Relaxation rate of a birth–death process with saturable gain

A count n = 0, 1, 2, … rises by one at rate b(n) = 6(n + 1)/(n + 5) (saturable gain) and falls by one at rate d(n) = n + n²/(n² + 4) (decay + sigmoidal predation). Bound the generator's gap Δ, with no cut-off on n.

Bounds are rounded outwards (lower ones down, upper ones up), and the constant B in Hardy's inequality is rounded up. Percentages come from the printed bounds.

For any observable f, the differences f(n+1) − f(n) decay under a tridiagonal matrix whose row n is −d(n), a(n) = b(n) + d(n+1), −b(n+1). Constants drop out, so its lowest level is Δ. A positive trial vector with successive ratios v(n) gives Chen's Barta-type bound Δ ≥ inf κ(n), κ = a(n) − d(n)/v(n−1) − b(n+1)v(n).
With v = 1, κ = (n⁶ + 13n⁵ + 37n⁴ + 127n³ + 254n² + 552n + 240)/[(n + 6)(n + 5)(n² + 2n + 5)(n² + 4)], and runs 0.4, 51/70, 0.764, 0.774, 0.795, 0.820, …. Its least value is at n = 0, so Δ ≥ 2/5.

From π(n+1)/π(n) = b(n)/d(n+1), the equilibrium π runs 0.24, 0.24, 0.20, 0.14, 0.085, 0.048, 0.025, 0.012, 0.0054, 0.0023, …, with median 2. Hardy's inequality gives Δ ≥ 1/(4B), where B is the largest product of a tail's probability and the resistance Σ1/(πb) between it and the median. From the unrounded π, the largest on each side are 0.244 × 5.46 for n ≤ 0 and 0.180 × 4.44 for n ≥ 4. So Δ ≥ 1/(4 × 1.34) ≥ 0.186.

To force κ ≥ x, take p(n) = b(n+1)v(n) from the pivots p(n) = a(n) − x − b(n)d(n)/p(n−1). Long values of b, d and a are shown to five digits, but used unrounded:
n | b | d | a | p at x = 0.71, rounded down | at 0.72, up
0 | 1.2 | 0 | 2.4 | 1.69 | 1.68
1 | 2 | 1.2 | 4.5 | 2.369 | 2.352
2 | 18/7 | 2.5 | 570/91 | 2.84 | 2.811
3 | 3 | 48/13 | 7.8 | 3.189 | 3.14
4 | 10/3 | 4.8 | 800/87 | 3.468 | 3.38
5 | 3.6 | 170/29 | 10.5 | 3.704 | 3.537
6 | 42/11 | 6.9 | 6846/583 | 3.92 | 3.575
7 | 4 | 420/53 | 220/17 | 4.144 | 3.355
8 | 54/13 | 152/17 | 14.107 | 4.434 | 2.317
9 | 30/7 | 846/85 | 2775/182 | – | −3.882
As p(8) ≥ b(9), continue with v = 1. Then κ(9 + j) − 0.71 ≥ (29j⁶ + 1943j⁵ + 51569j⁴ + 706317j³ + 5317022j² + 21003520j + 34215600)/[100(j + 15)(j + 14)(j² + 20j + 104)(j² + 18j + 85)] ≥ 0, so Δ ≥ 0.71. The pivot −3.882 shows that a finite block has a level at or below 0.72, so Δ ≤ 0.72.

The same two tests, with x optimized:
pivots kept | tail v | Δ ≥ | Δ ≤ | width over the best upper bound | seconds
2 | 1 | 0.597 | 1.58 | 138% | 0.3
5 | 1 | 0.695 | 0.884 | 27% | 0.3
7 | 1 | 0.7080 | 0.765 | 8.0% | 0.3
10 | 1 | 0.71178 | 0.7176 | 0.82% | 0.3
12 | 1 | 0.712037 | 0.71294 | 0.13% | 0.4
15 | 1 | 0.712071 | 0.712106 | 0.0049% | 0.3
17 | 1 | 0.712072 | 0.712076 | <0.001% | 0.4

So 0.712072 ≤ Δ ≤ 0.712076, a width of under 0.001% of the upper bound. Hardy reaches 26% of that bound, and v = 1 reaches 56%. The test function n has ⟨b⟩/Var n ≈ 2.33/3.25, about 1.01 times that bound (uncertified).